Casimir bounds for a Heisenberg magnet in a field on the infinite square lattice of linked tetrahedra

Site i has spin sᵢ and spin vector Sᵢ (ħ = 1), for which its name also stands. Letters name the sites of a cell, subscripts give the cell's coordinates, and H is the sum of h over all translations. Enclose the ground-state energy per cell, e₀, for
  (a) h = 3a₀₀·b₀₀ + 3b₀₀·c₀₀ + 3c₀₀·d₀₀ + 3a₀₀·d₀₀ + 2a₀₀·c₀₀ + 2b₀₀·d₀₀ + a₁₀·c₀₀ + b₀₁·d₀₀ − 10(a₀₀ᶻ + b₀₀ᶻ + c₀₀ᶻ + d₀₀ᶻ), with all spins 1
  (b) h = 4a₀₀·b₀₀ + 4b₀₀·c₀₀ + 4c₀₀·d₀₀ + 4a₀₀·d₀₀ + a₀₀·c₀₀ + b₀₀·d₀₀ + a₁₀·c₀₀ + b₀₁·d₀₀ − 6(a₀₀ᶻ + b₀₀ᶻ + c₀₀ᶻ + d₀₀ᶻ), with all spins 1

(a) Giving each term its own lowest eigenvalue, e₀ ≥ −76. Larger blocks can do better, and the addition of angular momenta solves some of them. Translates of a term count as the same term.

Two groups of sites whose spins add up to p and q have, at total spin S, a scalar product of at least [S(S+1) − p(p+1) − q(q+1)]/2. When a block's field μ equals one of its allowed values of S, S(S+1)/2 − μS is least there. Allowing single bonds to take shares of the field, write h as the sum of the left sides in
  a₁₀·c₀₀ − (c₀₀ + a₁₀)ᶻ ≥ (2 − 2·2)/2 − 1 = −2
  3[a₀₀·b₀₀ − (a₀₀ + b₀₀)ᶻ] ≥ 3[(2 − 2·2)/2 − 1] = −6
  2[a₀₀·c₀₀ − (a₀₀ + c₀₀)ᶻ] ≥ 2[(2 − 2·2)/2 − 1] = −4
  2[a₀₀·d₀₀ − (a₀₀ + d₀₀)ᶻ] ≥ −4
  a₀₀·d₀₀ − 2(a₀₀ + d₀₀)ᶻ ≥ (6 − 2·2)/2 − 4 = −3
  b₀₁·d₀₀ − (d₀₀ + b₀₁)ᶻ ≥ −2
  2[b₀₀·c₀₀ − (b₀₀ + c₀₀)ᶻ] ≥ −4
  b₀₀·c₀₀ − 2(b₀₀ + c₀₀)ᶻ ≥ −3
  2[b₀₀·d₀₀ − (b₀₀ + d₀₀)ᶻ] ≥ −4
  3[c₀₀·d₀₀ − (c₀₀ + d₀₀)ᶻ] ≥ −6
The shared terms add up: −1 − 3 − 2 − 2 − 1·2 = −10 for a₀₀ᶻ; −1 − 2 − 2 − 1·2 − 3 = −10 for c₀₀ᶻ; −3 − 1 − 2 − 1·2 − 2 = −10 for b₀₀ᶻ; 2 + 1 = 3 for a₀₀·d₀₀, b₀₀·c₀₀; −2 − 1·2 − 1 − 2 − 3 = −10 for d₀₀ᶻ. So e₀ ≥ −38. Allowing stars (a site with some of its neighbours) gains nothing.

Over all pairs of a group with total spin S, Σ Sᵢ·Sⱼ = [S(S+1) − Σ sᵢ(sᵢ+1)]/2. Allowing fully connected groups, write h as the sum of the left sides in
  −a₀₀·c₀₀ ≥ −1
  −b₀₀·d₀₀ ≥ −1
  a₁₀·c₀₀ − (c₀₀ + a₁₀)ᶻ ≥ −2
  b₀₁·d₀₀ − (d₀₀ + b₀₁)ᶻ ≥ −2
  3[a₀₀·b₀₀ + a₀₀·c₀₀ + a₀₀·d₀₀ + b₀₀·c₀₀ + b₀₀·d₀₀ + c₀₀·d₀₀ − 3(a₀₀ + b₀₀ + c₀₀ + d₀₀)ᶻ] ≥ 3[(12 − 4·2)/2 − 9] = −21
Here −1 + 3 = 2 for a₀₀·c₀₀, b₀₀·d₀₀; −1 − 3·3 = −10 for a₀₀ᶻ, c₀₀ᶻ, b₀₀ᶻ, d₀₀ᶻ. So e₀ ≥ −27. Allowing bipartite blocks (two groups with every bond between them) gains nothing.

For an upper bound, take the state, repeated in every cell, with
  b₀₀ + d₀₀ (spin 2) and a₀₀ + c₀₀ (spin 2) coupled to spin 3 up, with scalar product 0 and ⟨a₀₀ᶻ⟩ = ⟨b₀₀ᶻ⟩ = ⟨c₀₀ᶻ⟩ = ⟨d₀₀ᶻ⟩ = 3/4
In a group of sites at its largest spin p, Sᵢ acts as sᵢ/p times the group's spin, and an inner bond gives sᵢsⱼ. The moments follow from a rule: if spins p and q are coupled to total spin S with Sᶻ = S, the first has the mean z component [S(S+1) + p(p+1) − q(q+1)]/(2S + 2). A bond between separate factors of the state gives ⟨Sᵢᶻ⟩⟨Sⱼᶻ⟩. This gives ⟨h⟩ = 2 + 2 + (3/4)·(3/4) + (3/4)·(3/4) − 10·3 = −199/8 = −24.875.

Hence −27 ≤ e₀ ≤ −24.875, a gap of 8.5% of the trial energy's depth below the spectrum's mean (at 0).

(b) Term by term, e₀ ≥ −64.

If the spins of two groups of sites add up to p ≥ q, the scalar product of their spin vectors is at least −q(p + 1). Allowing single bonds to take shares of the field, write h as the sum of the left sides in
  a₁₀·c₀₀ ≥ −1·2 = −2
  4[a₀₀·b₀₀ − (a₀₀ + b₀₀)ᶻ] ≥ 4[(2 − 2·2)/2 − 1] = −8
  a₀₀·c₀₀ ≥ −2
  2a₀₀·d₀₀ ≥ −2·1·2 = −4
  2[a₀₀·d₀₀ − (a₀₀ + d₀₀)ᶻ] ≥ −4
  b₀₁·d₀₀ ≥ −2
  2b₀₀·c₀₀ ≥ −4
  2[b₀₀·c₀₀ − (b₀₀ + c₀₀)ᶻ] ≥ −4
  b₀₀·d₀₀ ≥ −2
  4[c₀₀·d₀₀ − (c₀₀ + d₀₀)ᶻ] ≥ −8
Here −4 − 2 = −6 for a₀₀ᶻ, b₀₀ᶻ; 2 + 2 = 4 for a₀₀·d₀₀, b₀₀·c₀₀; −2 − 4 = −6 for d₀₀ᶻ, c₀₀ᶻ. So e₀ ≥ −40.

Allowing stars, write h as the sum of the left sides in
  3[a₀₀·b₀₀ − (a₀₀ + b₀₀)ᶻ] ≥ −6
  3[a₀₀·d₀₀ − (a₀₀ + d₀₀)ᶻ] ≥ −6
  3[b₀₀·c₀₀ − (b₀₀ + c₀₀)ᶻ] ≥ −6
  3[c₀₀·d₀₀ − (c₀₀ + d₀₀)ᶻ] ≥ −6
  (1/2)a₁₀·(c₀₀ + b₁₀ + c₁₀ + d₁₀) ≥ −(1/2)·1·5 = −5/2
  (1/2)b₀₁·(d₀₀ + a₀₁ + c₀₁ + d₀₁) ≥ −5/2
  (1/2)c₀₀·(a₀₀ + b₀₀ + d₀₀ + a₁₀) ≥ −5/2
  (1/2)d₀₀·(a₀₀ + b₀₀ + c₀₀ + b₀₁) ≥ −5/2
Here 3 + 1/2 + 1/2 = 4 for a₀₀·b₀₀, a₀₀·d₀₀, b₀₀·c₀₀, c₀₀·d₀₀; −3 − 3 = −6 for a₀₀ᶻ, b₀₀ᶻ, d₀₀ᶻ, c₀₀ᶻ; 1/2 + 1/2 = 1 for a₁₀·c₀₀, a₀₀·c₀₀, b₀₁·d₀₀, b₀₀·d₀₀. So e₀ ≥ −34.

Allowing fully connected groups, write h as the sum of the left sides in
  2(−a₀₀·c₀₀) ≥ −2
  2(−b₀₀·d₀₀) ≥ −2
  (1/2)a₁₀·(c₀₀ + b₁₀ + d₁₀) ≥ −(1/2)·1·4 = −2
  (1/2)b₀₁·(d₀₀ + a₀₁ + c₀₁) ≥ −2
  (1/2)c₀₀·(b₀₀ + d₀₀ + a₁₀) ≥ −2
  (1/2)d₀₀·(a₀₀ + c₀₀ + b₀₁) ≥ −2
  3[a₀₀·b₀₀ + a₀₀·c₀₀ + a₀₀·d₀₀ + b₀₀·c₀₀ + b₀₀·d₀₀ + c₀₀·d₀₀ − 2(a₀₀ + b₀₀ + c₀₀ + d₀₀)ᶻ] ≥ 3[(6 − 4·2)/2 − 4] = −15
Here −2 + 3 = 1 for a₀₀·c₀₀, b₀₀·d₀₀; 1/2 + 1/2 = 1 for a₁₀·c₀₀, b₀₁·d₀₀; 1/2 + 1/2 + 3 = 4 for a₀₀·b₀₀, a₀₀·d₀₀, b₀₀·c₀₀, c₀₀·d₀₀; −3·2 = −6 for a₀₀ᶻ, b₀₀ᶻ, c₀₀ᶻ, d₀₀ᶻ. So e₀ ≥ −27. Allowing bipartite blocks gains nothing.

For an upper bound, take the state, repeated in every cell, with
  b₀₀ + d₀₀ (spin 2) and a₀₀ + c₀₀ (spin 2) coupled to spin 1 up, with scalar product −5 and ⟨a₀₀ᶻ⟩ = ⟨b₀₀ᶻ⟩ = ⟨c₀₀ᶻ⟩ = ⟨d₀₀ᶻ⟩ = 1/4
This gives ⟨h⟩ = 4·(−5/4) + 4·(−5/4) + 4·(−5/4) + 4·(−5/4) + 1 + 1 + (1/4)·(1/4) + (1/4)·(1/4) − 6 = −191/8 = −23.875.

Hence −27 ≤ e₀ ≤ −23.875, a gap of 13% of the trial energy's depth below the spectrum's mean (at 0).